A Schur complement for Rydberg atoms with blockade on a square pyramid

The bonds ⟨ij⟩ are 1–2, 1–4, 1–5, 2–3, 2–5, 3–4, 3–5, 4–5. Each atom is 0 or 1 (excited, at energy δ), and bonded atoms are never both excited. Each allowed flip has amplitude −g. Enclose the lowest eigenvalue E₀ for
  (a) g = 1; δ = −1 on site 5 and 4 elsewhere
  (b) g = 1; δ = −1 on site 5 and −2 elsewhere
  (c) g = 3; δ = −4 on site 5 and 4 elsewhere
  (d) g = 1; δ = 2

Bounds, including intermediate ones, are rounded outwards (lower ones down, upper ones up). Percentages come from the rounded numbers as printed.

(a) No off-diagonal element is positive, so by Perron–Frobenius some ground state is nonnegative and has every symmetry. Up to the site permutations (1 2 3 4) and (1 3), the amplitudes (with their weights) are ψ₁ on 00000 (1), ψ₂ on 10000 (4), ψ₃ on 00001 (1), ψ₄ on 10100 (2). The weight w counts the configurations that share an amplitude. H is symmetric for the squared norm Σ wψ², and ⟨H⟩ = Σ wψ(Hψ)/Σ wψ². On the amplitudes, H acts as
  (Hψ)₁ = −4ψ₂ − ψ₃
  (Hψ)₂ = −ψ₁ + 4ψ₂ − ψ₄
  (Hψ)₃ = −ψ₁ − ψ₃
  (Hψ)₄ = −2ψ₂ + 8ψ₄

Single out ψ₃, which has the lowest diagonal entry. Call its index a, and write Hₐₖ for the coefficient of ψₖ in (Hψ)ₐ. The block Q of the other amplitudes has no positive off-diagonal element. So for any positive vector u, it exceeds the diagonal matrix of the ratios dₖ = (Qu)ₖ/uₖ by a sum of squares. Eliminating those amplitudes then proves H ≥ E, if E is below every dₖ and Σₖ HₐₖHₖₐ/(dₖ − E) ≤ Hₐₐ − E. With u = (10, 2, 1) the ratios are −4/5, −3/2, 4, and E = −1.91 passes:
  1/(−4/5 + 1.91) ≤ 0.9010 ≤ −1 + 1.91 = 0.91.

With u = (33, 6, 2) the ratios are −8/11, −11/6, 2, and E = −1.88 passes:
  1/(−8/11 + 1.88) ≤ 0.8676 ≤ −1 + 1.88 = 0.88.

For an upper bound, ψ = (22, 4, 25, 1) has Hψ = (−41, −7, −47, 0) and ⟨H⟩ = (−902 − 112 − 1175)/(484 + 64 + 625 + 2) = −2189/1175 ≤ −1.8629. Second-order perturbation theory, Hₐₐ − Σₖ HₐₖHₖₐ/(Hₖₖ − Hₐₐ), gives −1 − 1 = −2, provably too low.

Hence −1.88 ≤ E₀ ≤ −1.8629, a gap of 2.0% of the trial energy's depth below the best unsymmetrized configuration (at −1). Numerically (uncertified) E₀ ≈ −1.8640, so the lower bound has 94% of the slack.

(b) Now
  (Hψ)₁ = −4ψ₂ − ψ₃
  (Hψ)₂ = −ψ₁ − 2ψ₂ − ψ₄
  (Hψ)₃ = −ψ₁ − ψ₃
  (Hψ)₄ = −2ψ₂ − 4ψ₄

Single out ψ₄. With u = (13, 15, 4) the ratios are −64/13, −43/15, −17/4, and E = −4.96 passes:
  2/(−43/15 + 4.96) ≤ 0.9555 ≤ −4 + 4.96 = 0.96.

For an upper bound, ψ = (7, 8, 2, 17) has Hψ = (−34, −40, −9, −84) and ⟨H⟩ = (−238 − 1280 − 18 − 2856)/(49 + 256 + 4 + 578) = −4392/887 ≤ −4.9515. Second-order perturbation theory gives −4 − 1 = −5, provably too low.

Hence −4.96 ≤ E₀ ≤ −4.9515, a gap of 0.89% of the trial energy's depth below the best unsymmetrized configuration (at −4). Numerically E₀ ≈ −4.95203, so the lower bound has 94% of the slack.

(c) Now
  (Hψ)₁ = −12ψ₂ − 3ψ₃
  (Hψ)₂ = −3ψ₁ + 4ψ₂ − 3ψ₄
  (Hψ)₃ = −3ψ₁ − 4ψ₃
  (Hψ)₄ = −6ψ₂ + 8ψ₄

Single out ψ₃. With u = (6, 2, 1) the ratios are −4, −13/2, −4, and E = −7 passes:
  9/(−4 + 7) ≤ 3.0000 ≤ −4 + 7 = 3.

For an upper bound, ψ = (16, 5, 16, 2) has Hψ = (−108, −34, −112, −14) and ⟨H⟩ = (−1728 − 680 − 1792 − 56)/(256 + 100 + 256 + 8) = −1064/155 ≤ −6.8645. Second-order perturbation theory gives −4 − 9/4 = −6.25, provably too high.

Hence −7 ≤ E₀ ≤ −6.8645, a gap of 4.7% of the trial energy's depth below the best unsymmetrized configuration (at −4). Numerically E₀ ≈ −6.8671, so the lower bound has 98% of the slack.

(d) Now
  (Hψ)₁ = −4ψ₂ − ψ₃
  (Hψ)₂ = −ψ₁ + 2ψ₂ − ψ₄
  (Hψ)₃ = −ψ₁ + 2ψ₃
  (Hψ)₄ = −2ψ₂ + 4ψ₄

Single out ψ₁. With u = (1, …, 1) the ratios are 1, 2, 2, and E = −1.74 passes:
  4/(1 + 1.74) + 1/(2 + 1.74) ≤ 1.7273 ≤ 1.74.

With u = (2, 2, 1) the ratios are 3/2, 2, 0, and E = −1.58 passes:
  4/(3/2 + 1.58) + 1/(2 + 1.58) ≤ 1.5781 ≤ 1.58.

For an upper bound, ψ = (19, 6, 5, 2) has Hψ = (−29, −9, −9, −4) and ⟨H⟩ = (−551 − 216 − 45 − 16)/(361 + 144 + 25 + 8) = −414/269 ≤ −1.5390. Second-order perturbation theory gives −2 − 1/2 = −2.5, provably too low.

Hence −1.58 ≤ E₀ ≤ −1.5390, a gap of 2.7% of the trial energy's depth below the best unsymmetrized configuration (at 0). Numerically E₀ ≈ −1.5405, so the lower bound has 96% of the slack.